Closing an energy window from both sides: two C=C bonds of [3]dendralene

[3]dendralene (C₆H₈, SMILES C=CC(=C)C=C, with its heavy atoms numbered from the left). Bond lengths in Å: C1–C2 1.33; C3–C4 1.34. We keep 8 electrons in 8 localized RHF/6-31G orbitals, and freeze the other 36. Filled in the mean field: 1 = σ(C1–C2), 2 = σ(C3–C4), 3 = π(C1–C2), 4 = π(C3–C4). Empty: 5 = π*(C1–C2), 6 = π*(C3–C4), 7 = σ*(C3–C4), 8 = σ*(C1–C2).

H = Σ h_pq E_pq + ½ Σ (pq|rs)(E_pq E_rs − δ_qr E_ps), where E_pq = a_p†a_q + b_p†b_q, and a and b annihilate up and down electrons. Our bounds are for this finite model, defined by these rounded integrals, with h_pq = h_qp, (pq|rs) = (qp|rs) = (rs|pq) and all others zero. Repulsion integrals under 10 were replaced by their mean field. All energies are in millihartree.
h11 = −3464, h22 = −3448, h33 = −2645, h44 = −2624, h55 = −2420, h66 = −2396, h77 = −2159, h88 = −2155, h12 = 21, h14 = −16, h16 = 16, h17 = −18, h18 = 109, h23 = −17, h25 = −18, h27 = −108, h34 = −55, h35 = 171, h36 = −5, h45 = 6, h46 = −164, h56 = 52, h57 = 31, h58 = 1, h68 = 35, h78 = −51
(11|11) = 760, (11|22) = 218, (11|33) = 508, (11|44) = 215, (11|55) = 518, (11|66) = 230, (11|77) = 223, (11|88) = 682, (22|22) = 757, (22|33) = 218, (22|44) = 504, (22|55) = 230, (22|66) = 515, (22|77) = 683, (22|88) = 225, (33|33) = 443, (33|44) = 214, (33|55) = 459, (33|66) = 225, (33|77) = 220, (33|88) = 492, (44|44) = 438, (44|55) = 222, (44|66) = 453, (44|77) = 489, (44|88) = 219, (55|55) = 498, (55|66) = 235, (55|77) = 232, (55|88) = 524, (66|66) = 494, (66|77) = 523, (66|88) = 233, (77|77) = 670, (77|88) = 228, (88|88) = 667
(13|13) = 62, (15|15) = 25, (18|18) = 145, (24|24) = 60, (26|26) = 24, (27|27) = 147, (35|35) = 136, (36|36) = 10, (38|38) = 26, (45|45) = 10, (46|46) = 133, (47|47) = 26, (58|58) = 41, (67|67) = 41
(11|16) = −16, (11|17) = 18, (11|27) = 29, (11|28) = 10, (11|36) = −44, (11|45) = −37, (11|46) = 43, (11|48) = −10, (11|56) = 13, (22|18) = −30, (22|25) = 18, (22|28) = −21, (22|35) = −46, (22|36) = 36, (22|45) = 44, (22|48) = 10, (33|27) = 25, (33|36) = −32, (33|45) = −31, (33|46) = 39, (44|18) = −25, (44|35) = −40, (44|36) = 30, (44|45) = 33, (55|27) = 27, (55|36) = −34, (55|45) = −34, (55|46) = 40, (55|56) = 11, (66|18) = −29, (66|27) = 14, (66|28) = −10, (66|34) = 10, (66|35) = −43, (66|36) = 33, (66|45) = 34, (66|46) = 18, (77|18) = −30, (77|25) = 15, (77|28) = −17, (77|35) = −45, (77|36) = 36, (77|45) = 42, (88|16) = −14, (88|17) = 15, (88|27) = 29, (88|28) = 10, (88|36) = −41, (88|45) = −37, (88|46) = 42, (88|48) = −10, (88|56) = 13
(13|16) = −10, (13|58) = 46, (15|38) = 25, (18|34) = −14, (18|35) = 107, (18|56) = −18, (24|25) = 10, (24|67) = 45, (26|47) = 25, (27|34) = 14, (27|46) = 107, (27|56) = 19, (34|35) = −19, (34|46) = 18, (35|56) = −21, (46|56) = 22

We want a narrow window on the energy E of the lowest singlet. Is the lower bound or the trial state more at fault? The variational 2-RDM (two-electron reduced density matrix) lower bound, or bootstrap, is a semidefinite program. Its unknowns are the one- and two-body moments (expectation values), and it minimizes ⟨H⟩ under conditions that the true state meets. The moments that it finds, the minimizer, need not be those of any state. They can be taken real, and averaged over spin rotations. We start with the sum rules ⟨N⟩ = 8, ⟨E_pq N⟩ = 8⟨E_pq⟩ and ⟨S²⟩ = 0, and with ⟨O†O⟩ ≥ 0 for every O that removes two electrons (the P condition), adds two (Q) or moves one (G). At each step we try further conditions, going on to larger ones, up to a limit, if none gains much. We shortlist them by their results, and from that list keep the cheapest that gains at least three quarters as much as the best. We then try some larger trial states, and take the smallest that would gain more than that condition did. As if full CI were out of reach, we allow at most 1499 coefficients.

For orbital 1, say, α1 = a1†a1, β1 = b1†b1, α1′ = 1 − α1, n1 = E11, m1 = 2 − n1, S1 is its spin, and z1, s1 and d1 project on zero, single and double occupation. A configuration lists the number of electrons in each orbital. The upper bound comes from a cheap configuration-interaction (CI) trial state, here CI in the configurations 22220000, 22022000, 22200200, 21210110, 12121001 and 20220020, at −14783.915. Its main configurations, with their weights rounded down, are 22220000 93.5%, 22022000 2.5%, 22200200 2.2%, 12121001 0.74%, 21210110 0.70%, 20220020 0.25%. We start from the minimizer's likeliest configuration, and add others, now and later, in order of their gains in perturbation theory. Numbers are computed in floating point unless they are called proved. Proved bounds are rounded outwards. Unproved energies and gains can be off by 1 in their last digit, as we round them so that they add up. Working uses the printed numbers, an expectation value given without working uses the unrounded moments, and a 0 may be a small number rounded.

Step 1. P, Q and G give −14803.487, which leaves a gap of 19.572. We show a few of the moments, rounded, in units of 10⁻⁴. We mostly pick ones that differ a lot from the trial state's, or that a test below depends on.
moment | meaning | trial state | minimizer
d7 | σ*(C3–C4) doubly occupied | 26 | 44
m3 | holes in π(C1–C2) | 576 | 821
n5 | electrons in π*(C1–C2) | 576 | 823
z2 | σ(C3–C4) empty | 26 | 40
S2·S6 | spin correlation of σ(C3–C4) and π*(C3–C4) | 17 | 30
S6·S7 | spin correlation of π*(C3–C4) and σ*(C3–C4) | −30 | −43
E81² | a pair from σ(C1–C2) to σ*(C1–C2) | 0 | −1121
Against the trial state, the minimizer changes the terms of H that move no electrons by +30.56. Among the others, it saves most on moving a pair from σ(C1–C2) to σ*(C1–C2) (−16.25), then a pair from π(C1–C2) to π*(C1–C2) (−6.50), then a pair from π(C3–C4) to π*(C3–C4) (−5.75).
With K = n5 + n6 + n7 + n8 electrons excited, ⟨K(K − 1)⟩/⟨K⟩ would be 1 for double excitations alone. It is 1.00 in the trial state and 1.82 in the minimizer, whose excitations come in larger bunches.

Erdahl's T1 condition is ⟨O†O + OO†⟩ ≥ 0 for any sum O of products of three annihilators. The three-body terms cancel. T2 is like T1, but for products of a creator followed by two annihilators. The negative eigenvalues of the whole T1 matrix, over spin orbitals, add up to −2536 in those units, with most weight on products of the orbitals 247 (4%), 355 (4%), 466 (4%) and 446 (4%). Those of T2 add up to −12774, led by 5†46 (2%), 6†35 (2%), 6†46 (2%) and 4†35 (2%).

To find the numbered tests, we scan thousands of simple inequalities at the minimizer, and pick a few that it breaks, favouring short ones with a large estimated gain.

(1) The spin of σ*(C3–C4) can't pair fully with σ(C3–C4) and π*(C3–C4) at once. They have spin j ≤ 1, and its product with a spin ½ is at least −(j + 1)/2. So S7·(S2 + S6) ≥ −s7.
⟨s7 + S2·S7 + S6·S7⟩ = 70 + (−46) + (−43) = −19, which is impossible. The trial state gives 0.6.

(2) The spin of π*(C3–C4) can couple to σ(C3–C4) only while that holds one electron, and S2·S6 is −¾ in a singlet and ¼ in a triplet. So S2·S6 ≤ ¼ s2.
⟨¼ s2 − S2·S6⟩ = ¼(77) − 30 = −10.75, which is impossible. The trial state gives 0.6.

Braces limit O to some orbitals. Three sets in braces give the orbitals for each of O's three factors. Doublet or quartet limits O to that spin. We can ask that a few orbitals have a positive reduced density matrix, with only the electron numbers and spins that the other orbitals can complete. Its higher moments are new unknowns, shared with any other condition on those orbitals.
A condition's cost is its number of Lagrange multipliers: one for an equation or inequality, and r(r + 1)/2 for each spin block with r rows, which makes 6304 for P, Q and G. Its least eigenvalue is that of its matrix at the current minimizer, in the moments' units, with a row for each distinct product of operators. Its gain is the rise in the bound when we add it and solve again. A density matrix has a row for each allowed state. Higher moments are chosen to make the least eigenvalue as large as possible, even where kept conditions share them.
To search for good orbitals for a type of condition, we estimate the gains of many choices, solve with up to three of the most promising, and list the best. Other candidates may just take the orbitals of a numbered test. In all we solve with 11 conditions, and list 8.
condition | cost | least eigenvalue | gain
(1) alone | 1 | – | 0.146
density matrix of {2,6} | 15 | −5.6 | 0.083
(2) for every choice of orbitals | 56 | – | 0.230
density matrix of {2,6,7} | 105 | −1.4 | 0.643
density matrix of {2,4,7} | 105 | −1.2 | 0.765
T2 on {5,6}†{5,6}{3,4,5} | 308 | −48 | 0.300
quartet T1 on {2,3,4,5,6,7,8} | 630 | −14 | 0.692
T1 on {1,8}{3,5,6,8}{3,4,5,6,8} | 1082 | −44 | 1.673
We keep T1 on {1,8}{3,5,6,8}{3,4,5,6,8}, and the gap falls to 17.899.

We can also lower the upper bound. The trial state has 8 coefficients, one for each spin-adapted configuration, and we try some with more.
trial state | coefficients | fall in energy
the same CI with 02220002 and 22002200 added | 10 | 7.478
the same CI with 02220002, 22002200, 21012110 and 12101201 added | 14 | 8.583
multireference CISD (up to two electrons moved from 22220000 or 22022000) | 261 | 12.174
CI with at most two singly occupied orbitals | 630 | −14.221
We move to the same CI with 02220002 and 22002200 added, at −14791.393, and the gap falls to 10.421.

Step 2.
moment | meaning | trial state | minimizer
d8 | σ*(C1–C2) doubly occupied | 24 | 33
m3 | holes in π(C1–C2) | 612 | 799
n5 | electrons in π*(C1–C2) | 612 | 806
S4·S7 | spin correlation of π(C3–C4) and σ*(C3–C4) | 17 | 26
E72E64 | electrons from σ(C3–C4) to σ*(C3–C4) and from π(C3–C4) to π*(C3–C4) | −1455 | −1649
⟨K(K − 1)⟩/⟨K⟩ is 1.65, against 1.04 in the trial state.

The negative eigenvalues of T1 add up to −1466, led by 267 (6%), 247 (5%), 246 (4%) and 345 (4%). Those of T2 add up to −7208, led by 6†46 (2%), 6†35 (2%), 4†46 (2%) and 2†26 (2%).

(3) W = 8 S1·S8 + 5 S5·S8 vanishes unless σ*(C1–C2) has an unpaired electron. If only orbital 1 has one too, W ≥ −6, and if only 5 has, W ≥ −15/4. If both have, W is 13/4 in the quartet and −27/4 or ¼ in the doublets. So W ≥ −(27/4) s8.
⟨(27/4) s8 + 8 S1·S8 + 5 S5·S8⟩ = (27/4)(75) + 8(−45) + 5(−39) ≈ −49, which is impossible. The trial state gives 6.3.

(4) The spin of π(C3–C4) can couple to σ*(C3–C4) only while that holds one electron. So S4·S7 ≤ ¼ s7.
⟨¼ s7 − S4·S7⟩ = ¼(73) − 26 = −7.75, which is impossible. The trial state gives 0.5.

We solve with 12 conditions, and list 8.
condition | cost | least eigenvalue | gain
(4) alone | 1 | – | 0.060
(3) alone | 1 | – | 0.137
density matrix of {2,4,7} | 105 | −1.0 | 0.480
quartet T2 on {2,3,7,8}†{2,6,7}{4,6,7} | 300 | −16 | 0.479
(3) for every choice of orbitals | 336 | – | 0.341
density matrix of {2,4,6,7} | 945 | −0.46 | 0.943
T2 on {2,3,4,7}†{6,7}{2,4,7} | 1200 | −21 | 0.687
T1 on {2,3,4,7}{4,5,6,7}{4,5,6,7} | 1411 | −40 | 1.239
We keep the density matrix of {2,4,6,7}, and the gap falls to 9.478.

trial state | coefficients | fall in energy
the same CI with 02022002, 20200220, 21012110 and 12101201 added | 16 | 2.384
CI with a fixed number of electrons in each group of orbitals (2 in {1,8}, 2 in {2,7}, 2 in {3,5}, 2 in {4,6}) | 150 | 3.476
CISD (up to two electrons moved from 22220000) | 153 | 1.657
CISDT (up to three electrons moved from 22220000) | 569 | 1.936
We move to the same CI with 02022002, 20200220, 21012110 and 12101201 added, at −14793.777, and the gap falls to 7.094.

Step 3.
moment | meaning | trial state | minimizer
d8 | σ*(C1–C2) doubly occupied | 26 | 32
m1n8 | holes in σ(C1–C2) times electrons in σ*(C1–C2) | 178 | 205
m3n6 | holes in π(C1–C2) times electrons in π*(C3–C4) | 36 | 225
n5n6 | electrons in π*(C1–C2) times electrons in π*(C3–C4) | 36 | 217
E53² | a pair from π(C1–C2) to π*(C1–C2) | −3349 | −3569
Against the trial state, the minimizer changes the terms of H that move no electrons by +15.10. Among the others, it saves most on moving a pair from π(C1–C2) to π*(C1–C2) (−2.99), then an electron from π*(C1–C2) to π*(C3–C4) (−2.66), then a pair from π(C3–C4) to π*(C3–C4) (−2.51).
⟨K(K − 1)⟩/⟨K⟩ is 1.56, against 1.08 in the trial state.

The negative eigenvalues of T1 add up to −1157, led by 346 (8%), 257 (7%), 247 (6%) and 467 (5%). Those of T2 add up to −5278, led by 5†35 (2%), 5†46 (2%), 6†46 (2%) and 3†35 (2%).

(5) This tests the amplitude for moving two electrons from π(C1–C2) and π*(C1–C2) to σ(C1–C2) and σ*(C1–C2) with the T1 operators u = a1b1a8 and v = a1b3a5, writing (u,v) for ⟨u†v + vu†⟩.
(u,u) = ⟨α1β1α8 + α1′β1′α8′⟩ = ⟨½ n8 + z1 − ½ m1n8⟩ = ½(141) + 31 − ½(205) = −1, which is already impossible
(v,v) = ⟨α1β3α5 + α1′β3′α5′⟩ = ⟨½ n5 + ¼ m1m3 − ¼ m1n5 − ¼ m3n5 − ⅓ S1·S3 + ⅓ S1·S5 − ⅓ S3·S5⟩ = ½(804) + ¼(107) − ¼(104) − ¼(1476) − ⅓(−36) + ⅓(21) − ⅓(−43) ≈ 67
(u,v) = ⟨a8†b1†b3a5⟩ = ⟨⅓ E13E85 + ⅙ E83E15⟩ = ⅓(−41) + ⅙(−4) ≈ −14.3
For O = 5u + v, (O,O) = 25(−1) + 67 + 10(−14.3) = −101, which is impossible. The trial state gives 48. Mixing in 101/149 ≈ 68% of the trial state would repair it, so alone it can close at most that much of the gap.

(6) The spin of σ*(C1–C2) can't pair fully with σ(C1–C2) and π*(C1–C2) at once. They have spin j ≤ 1. So S8·(S1 + S5) ≥ −s8.
⟨s8 + S1·S8 + S5·S8⟩ = 76 + (−45) + (−39) = −8, which is impossible. The trial state gives 0.4.

We solve with 17 conditions, and list 9. From a long list like this one we also drop some at random, but never the best of all.
condition | cost | least eigenvalue | gain
(5) alone | 1 | – | 0.119
(6) alone | 1 | – | 0.142
(6) for every choice of orbitals | 168 | – | 0.142
quartet T1 on {2,3,4,5,6,7} | 210 | −15 | 0.215
T1 on {2,3,4,7}{4,5,6,7}{4,5,6,7} | 1411 | −28 | 0.520
quartet T1 | 1596 | −17 | 0.425
T1 on {2,3,4}{4,5,6,7}{2,3,4,5,6} | 1843 | −32 | 0.681
T1 on {2,3,4,5,6,7} | 2695 | −33 | 0.817
T2 on {3,4,5,6}†{2,3,4}{5,6,7} | 3294 | −26 | 0.357
We keep T1 on {2,3,4}{4,5,6,7}{2,3,4,5,6}, and the gap falls to 6.413.

trial state | coefficients | fall in energy
the same CI with 22021100 and 22201100 added | 18 | 0.873
the same CI with 22021100, 22201100, 22211000 and 22200020 added | 20 | 1.425
the same CI with 22021100, 22201100, 22211000, 22200020, 20022020, 22020002, 02200202 and 22120100 added | 24 | 2.380
CI with a fixed number of electrons in each group of orbitals (2 in {1,8}, 2 in {2,7}, 2 in {3,5}, 2 in {4,6}) | 150 | 1.092
We move to the same CI with 22021100 and 22201100 added, at −14794.650, and the gap falls to 5.540.

Step 4.
moment | meaning | trial state | minimizer
m1m2 | holes in σ(C1–C2) times holes in σ(C3–C4) | 0 | 95
m1n8 | holes in σ(C1–C2) times electrons in σ*(C1–C2) | 177 | 205
m2n8 | holes in σ(C3–C4) times electrons in σ*(C1–C2) | 0 | 90
E13E85 | electrons from π(C1–C2) to σ(C1–C2) and from π*(C1–C2) to σ*(C1–C2) | 0 | −41
E81E53 | electrons from σ(C1–C2) to σ*(C1–C2) and from π(C1–C2) to π*(C1–C2) | −1510 | −1605
⟨K(K − 1)⟩/⟨K⟩ is 1.40, against 1.08 in the trial state.

The negative eigenvalues of T1 add up to −530, led by 247 (6%), 138 (5%), 246 (5%) and 168 (4%). Those of T2 add up to −2554, led by 8†18 (2%), 5†18 (2%), 6†27 (2%) and 6†46 (2%).

(7) This tests the amplitude for moving two electrons from π(C1–C2) and π*(C1–C2) to σ(C1–C2) and σ*(C1–C2) with the T1 operators u = a1b1a8, v = a1b3a5 and w = a1b1a7.
(u,u) = ⟨α1β1α8 + α1′β1′α8′⟩ = ⟨½ n8 + z1 − ½ m1n8⟩ = ½(143) + 32 − ½(205) = 1
(v,v) = ⟨α1β3α5 + α1′β3′α5′⟩ = ⟨½ n5 + ¼ m1m3 − ¼ m1n5 − ¼ m3n5 − ⅓ S1·S3 + ⅓ S1·S5 − ⅓ S3·S5⟩ = ½(788) + ¼(100) − ¼(103) − ¼(1452) − ⅓(−36) + ⅓(21) − ⅓(−42) ≈ 63
(w,w) = ⟨α1β1α7 + α1′β1′α7′⟩ = ⟨½ n7 + z1 − ½ m1n7⟩ = ½(151) + 32 − ½(89) = 63
(u,v) = ⟨a8†b1†b3a5⟩ = ⟨⅓ E13E85 + ⅙ E83E15⟩ = ⅓(−41) + ⅙(−3) ≈ −14.2
(u,w) = ⟨a8†a7 − a8†a7α1′ − a8†a7β1′⟩ = ⟨½ E87 − ½ E87m1⟩ = ½(20) − ½(8) = 6
(v,w) = ⟨a7†b1†b3a5⟩ = ⟨⅓ E13E75 + ⅙ E73E15⟩ = ⅓(−2) + ⅙(4) = 0
For O = 13u + 3v − w, (O,O) = 169(1) + 9(63) + 63 + 78(−14.2) − 26(6) − 6(0) ≈ −465, which is impossible. The trial state gives 542. So alone it can close at most 465/1007 ≈ 46% of the gap.

We solve with 13 conditions, and list 9.
condition | cost | least eigenvalue | gain
(7) alone | 1 | – | 0.051
T1 on {1}{1,3}{5,7,8} | 51 | −3.1 | 0.063
density matrix of {1,3,5,8} | 945 | −0.09 | 0.235
T1 on {1,3,4}{1,4,5}{1,4,6,8} | 1039 | −4.1 | 0.117
quartet T1 | 1596 | −6.9 | 0.193
density matrices of {1,3,5,8} and {1,5,6,8} | 1890 | −0.09 | 0.284
T1 on {2,3,4,5,6,7} | 2695 | −4.1 | 0.136
quartet T2 on {2,4,5,6,8}†{1,2,4,5,6,7}{2,3,4,5,6,7,8} | 9180 | −10 | 0.431
all of T1 | 15792 | −18 | 0.877
We keep all of T1, and the gap falls to 4.663.

trial state | coefficients | fall in energy
the same CI with 22211000 and 20022020 added | 20 | 0.563
the same CI with 22211000, 20022020, 22200020, 22020002, 02200202, 11111111, 02222000 and 20220200 added | 39 | 1.958
CI with no singly occupied orbital (DOCI) | 70 | −27.247
multireference CISD (up to two electrons moved from 22220000, 22022000 or 22200200) | 366 | 2.952
We move to the same CI with 22211000, 20022020, 22200020, 22020002, 02200202, 11111111, 02222000 and 20220200 added, at −14796.608, and the gap falls to 2.705.

We stop here, at our limit of four steps.

T2′ extends T2 by letting each of its two squares add its own single annihilators, on any of the same orbitals, to O.
These four additions cost 19662. Leaving out each addition in turn would lose 0.000, 0.026, 0.000 and 0.877. So T1 on {2,3,4}{4,5,6,7}{2,3,4,5,6}, for one, could now be dropped. For comparison, with the last trial state, P, Q and G would leave 2.731 with all of T1 at a cost of 15792, or 1.724 with all of T2′ at a cost of 164856.

For the conditions that we kept, the Lagrange multipliers write H as a constant plus terms with nonnegative expectation values (a sum-of-squares certificate, too long to print). Rounding them and the trial state, checking in exact arithmetic and rounding the result outwards proves −14799.314 ≤ E ≤ −14796.608.
Evaluating the certificate in the trial state shows where the remaining gap is, rounded so as to add up: 0.240 in P, 0.073 in Q, 1.291 in G, 0.063 in the density matrix of {2,4,6,7} and 1.038 in all of T1. The other conditions have under 0.001 each. Full CI, which is affordable here, gives −14798.232, so 1.624 of the gap is the trial state's own error.